Three-index conditions on a few orbitals: H₃GePH₂ with Ge–P at 4 Å, (6e, 6o)

The model geometry is Cs, with these bond lengths in Å: Ge–P 2.33; P–H1, P–H2 1.42; Ge–H3 1.54; Ge–H4, Ge–H5 1.54. Angles: H3–Ge–P 113°, H4–Ge–P 108°, H1–P–Ge 94°. Dihedrals: H3–Ge–P–H1 47°, H4–Ge–P–H1 −75°, H5–Ge–P–H1 169°. From there Ge–P is set to 4 Å, the pieces moving rigidly. H is the Coulomb Hamiltonian of 6 electrons in the 6 natural orbitals of a ¹A′ CASSCF/cc-pVDZ solution, with 23 inner orbitals (17 a′, 6 a″) kept full. This finite model is defined by its integrals in double precision, and its lower bounds say nothing about the continuum.

Orbitals (Cs labels; main atomic weights):
1 (a′): σ(P–H); P 3p 50%, H1/H2 1s 44%
2 (a″): σ(P–H); H1/H2 1s 53%, P 3p 45%
3 (a′): σ(Ge–P); P 3p 52%, Ge 4p 38%
4 (a′): σ*(Ge–P); P 3p 48%, Ge 4p 39%
5 (a′): σ*(P–H); H1/H2 1s 51%, P 3p 32%
6 (a″): σ*(P–H); P 3p 51%, H1/H2 1s 46%

The determinant Φ with occupations |222000⟩ lies at −2418.8369 hartree. E is H's lowest singlet eigenvalue, in millihartree (mEh) from there, and −E will be called the correlation energy. On which orbitals must T1 and T2′ be imposed to mend the DQG lower bound?

Energy bounds are rounded outwards (lower ones down, upper ones up). The gaps and percentages that follow come from the printed numbers.

⟨H⟩ is linear in the one- and two-electron density matrices (the moments), so its minimum under conditions that every state obeys is a lower bound, here certified in interval arithmetic. The minimizing moments are called the optimum. With annihilators a, occupations n = a†a and their total N, ⟨B†B⟩ ≥ 0 for any linear combination B of monomials aa (D), a†a† (Q) or a†a (G). For aaa (T1) or a†aa (T2), the three-electron terms cancel in ⟨B†B + BB†⟩ ≥ 0. T2′ is ⟨B†B + CC†⟩ ≥ 0, where C is of type a†aa and B adds single annihilators to it. The moments are spin-invariant, and obey the sum rules ⟨X(N − 6)⟩ = ⟨XS_z⟩ = 0 for X = 1 or a†a.

Full CI (95 ¹A′ functions) gives a state Ψ with the leading weights |222000⟩ 0.727, |220200⟩ 0.248, |112011⟩ 0.0072, |202002⟩ 0.0036, |022020⟩ 0.0026, |110211⟩ 0.0025 and occupations 1.979, 1.974, 1.489, 0.511, 0.024, 0.024. Ψ proves E ≤ −103.5078 and is numerically exact, so a lower bound's gap to that is its own slack. DQG gives E ≥ −106.55 in 0.1 s, a gap of 3.0422 mEh, or 2.9% of the correlation energy.

Restricted to k orbitals, T1 and T2′ are matrices with one row for each operator, or k(2k² − k + 1) spin-adapted rows. The DQG optimum, with (uncertified) occupations 1.975, 1.974, 1.497, 0.503, 0.025, 0.026, violates them by over 10⁻⁵ on 11 of the 15 pairs, 20 of the 20 triples and 15 of the 15 quadruples of orbitals. An eigenvalue is the least value of a condition's mean square over B with coefficients of norm 1. Each line below adds the conditions on one of the most violated sets to DQG, or on all sets of a size at once, as separate matrices.
orbitals | rows | lowest eigenvalue | E ≥ | DQG gap closed
{2,3} | 14 | −0.0019 | −106.52 | 1.0%
{4,6} | 14 | −0.0015 | −106.53 | 0.7%
{2,3,4} | 48 | −0.0025 | −106.44 | 3.6%
{3,4,6} | 48 | −0.0022 | −106.43 | 3.9%
{3,4,5} | 48 | −0.0022 | −106.43 | 3.9%
{2,3,4,6} | 116 | −0.0090 | −105.96 | 19%
{1,3,4,5} | 116 | −0.0081 | −105.63 | 30%
{1,2,5,6} | 116 | −0.0045 | −105.222 | 44%
{1,2,3,4} | 116 | −0.0025 | −106.27 | 9.2%
all pairs | 210 | – | −106.46 | 3.0%
all triples | 960 | – | −105.97 | 19%
all quadruples | 1740 | – | −104.100 | 81%

Now grow the best of those quadruples, 1, 2 [σ(P–H)] and 5, 6 [σ*(P–H)], by adding each time the orbital that exposes the lowest eigenvalue. The DQG optimum violates T1 on the set. Take B₁ = a₅↑a₂↓a₂↑ and B₂ = a₅↑a₁↓a₁↑ (braces are anticommutators).
rounded mean of | Ψ | DQG
{B₁†, B₁} = n₂↑n₂↓n₅↑ + (1−n₂↑)(1−n₂↓)(1−n₅↑) = 1 − n₂↑ − n₂↓ − n₅↑ + n₂↑n₂↓ + n₂↑n₅↑ + n₂↓n₅↑ | 0.0091 | 0.0104
{B₂†, B₂} = n₁↑n₁↓n₅↑ + (1−n₁↑)(1−n₁↓)(1−n₅↑) | 0.0041 | 0.0041
{B₁†, B₂} = [n₅↑ + (1−n₅↑)]a†₂↑a†₂↓a₁↓a₁↑ = a†₂↑a†₂↓a₁↓a₁↑ | 0.0056 | 0.0084
In the last column the cross term's size exceeds the Cauchy–Schwarz limit √(0.0104×0.0041) = 0.0065. For B = B₁ − B₂, ⟨B†B + BB†⟩ = 0.0104 + 0.0041 − 2×0.0084 = −0.0023, against 0.0020 in Ψ.
The DQG optimum violates T2′ on the set. Take B₁ = a†₁↓a₅↑a₂↑ and B₂ = a†₂↓a₆↑a₂↑.
rounded mean of | Ψ | DQG
{B₁†, B₁} = (1−n₁↓)n₂↑n₅↑ + n₁↓(1−n₂↑)(1−n₅↑) = n₁↓ − n₁↓n₂↑ − n₁↓n₅↑ + n₂↑n₅↑ | 0.0094 | 0.0107
{B₂†, B₂} = n₂↑(1−n₂↓)n₆↑ + (1−n₂↑)n₂↓(1−n₆↑) | 0.0056 | 0.0017
{B₁†, B₂} = −[n₂↑ + (1−n₂↑)]a†₂↓a†₅↑a₆↑a₁↓ = −a†₂↓a†₅↑a₆↑a₁↓ | 0.0068 | 0.0071
In the last column the cross term's size exceeds the Cauchy–Schwarz limit √(0.0107×0.0017) = 0.0043. For B = B₁ − 2B₂, ⟨B†B + BB†⟩ = 0.0107 + 4×0.0017 − 4×0.0071 = −0.0109, against 0.0046 in Ψ. With 116 rows on {1,2,5,6} (0.2 s), E ≥ −105.222: 44% of the DQG gap is closed.

Adding orbital 3 or 4 would expose an eigenvalue of −0.0018 or −0.0017, so 3 [σ(Ge–P)] is next. The previous optimum violates T1 on the enlarged set. Take B₁ = a₅↑a₃↑a₁↑, B₂ = a₆↑a₃↑a₂↑ and B₃ = a₆↑a₅↑a₂↑.
rounded mean of | Ψ | optimum
{B₁†, B₁} = n₁↑n₃↑n₅↑ + (1−n₁↑)(1−n₃↑)(1−n₅↑) = 1 − n₁↑ − n₃↑ − n₅↑ + n₁↑n₃↑ + n₁↑n₅↑ + n₃↑n₅↑ | 0.00481 | 0.00499
{B₂†, B₂} = n₂↑n₃↑n₆↑ + (1−n₂↑)(1−n₃↑)(1−n₆↑) | 0.00412 | 0.00459
{B₃†, B₃} = n₂↑n₅↑n₆↑ + (1−n₂↑)(1−n₅↑)(1−n₆↑) | 0.00037 | 0.00007
{B₁†, B₂} = [n₃↑ + (1−n₃↑)]a†₁↑a†₅↑a₆↑a₂↑ = a†₁↑a†₅↑a₆↑a₂↑ | −0.00438 | −0.00466
{B₁†, B₃} = −[n₅↑ + (1−n₅↑)]a†₁↑a†₃↑a₆↑a₂↑ = −a†₁↑a†₃↑a₆↑a₂↑ | 0.00002 | 0.00031
{B₂†, B₃} = [n₂↑n₆↑ − (1−n₂↑)(1−n₆↑)]a†₃↑a₅↑ = −(1 − n₂↑ − n₆↑)a†₃↑a₅↑ | −0.00002 | 0.00054
For B = B₁ + B₂ − B₃, the last column gives ⟨B†B + BB†⟩ = 0.00499 + 0.00459 + 0.00007 − 2×0.00466 − 2×0.00031 − 2×0.00054 = −0.00137, against 0.00054 in Ψ.
The previous optimum violates T2′ on the enlarged set. For B = a†₃↓a₃↑a₁↑, {B†, B} = n₁↑n₃↑(1−n₃↓) + (1−n₁↑)(1−n₃↑)n₃↓ = n₃↓ + n₁↑n₃↑ − n₁↑n₃↓ − n₃↑n₃↓ has the mean 0.0006 in Ψ, but −0.0004 in that optimum. With 230 rows on {1,2,3,5,6} (0.4 s), E ≥ −104.979: 52% of the DQG gap is closed.

Orbital 4 [σ*(Ge–P)] comes last. The previous optimum violates T1 on the enlarged set. Take B₁ = a₅↑a₃↓a₃↑ and B₂ = a₄↑a₃↑a₁↓.
rounded mean of | Ψ | optimum
{B₁†, B₁} = n₃↑n₃↓n₅↑ + (1−n₃↑)(1−n₃↓)(1−n₅↑) = 1 − n₃↑ − n₃↓ − n₅↑ + n₃↑n₃↓ + n₃↑n₅↑ + n₃↓n₅↑ | 0.2596 | 0.2535
{B₂†, B₂} = n₁↓n₃↑n₄↑ + (1−n₁↓)(1−n₃↑)(1−n₄↑) | 0.0013 | 0.0002
{B₁†, B₂} = −[n₃↑ + (1−n₃↑)]a†₃↓a†₅↑a₄↑a₁↓ = −a†₃↓a†₅↑a₄↑a₁↓ | −0.0126 | −0.0192
In the last column the cross term's size exceeds the Cauchy–Schwarz limit √(0.2535×0.0002) = 0.0071. For B = B₁ + 9B₂, ⟨B†B + BB†⟩ = 0.2535 + 81×0.0002 − 18×0.0192 = −0.0759, against 0.1381 in Ψ.
The previous optimum violates T2′ on the enlarged set. Take B₁ = a†₁↓a₅↑a₃↑ and B₂ = a†₃↓a₄↑a₃↑.
rounded mean of | Ψ | optimum
{B₁†, B₁} = (1−n₁↓)n₃↑n₅↑ + n₁↓(1−n₃↑)(1−n₅↑) = n₁↓ − n₁↓n₃↑ − n₁↓n₅↑ + n₃↑n₅↑ | 0.2554 | 0.2486
{B₂†, B₂} = n₃↑(1−n₃↓)n₄↑ + (1−n₃↑)n₃↓(1−n₄↑) | 0.0016 | 0.0000
{B₁†, B₂} = −[n₃↑ + (1−n₃↑)]a†₃↓a†₅↑a₄↑a₁↓ = −a†₃↓a†₅↑a₄↑a₁↓ | −0.0126 | −0.0192
In the last column B₂ has a mean square of about zero, which by Cauchy–Schwarz leaves no room for such a cross term. For B = B₁ + 8B₂, ⟨B†B + BB†⟩ = 0.2486 + 64×0.0000 − 16×0.0192 = −0.0586, against 0.1562 in Ψ. With 402 rows on {1,2,3,4,5,6} (0.8 s), E ≥ −103.5183: 99.7% of the DQG gap is closed, and 0.0105 mEh (0.010% of the correlation energy) is left.

Leaving one orbital out loses part of the full gain, from DQG to T1 and T2′ on all orbitals:
orbital | occupation in Ψ | E ≥ | share of the full gain lost
1 [σ(P–H)] | 1.979 | −105.61 | 69%
2 [σ(P–H)] | 1.974 | −104.995 | 49%
3 [σ(Ge–P)] | 1.489 | −104.983 | 48%
4 [σ*(Ge–P)] | 0.511 | −104.979 | 48%
5 [σ*(P–H)] | 0.024 | −105.64 | 70%
6 [σ*(P–H)] | 0.024 | −105.230 | 56%

So 5 of the 6 orbitals, with 57% of the rows, bring 52% of what all 6 gain.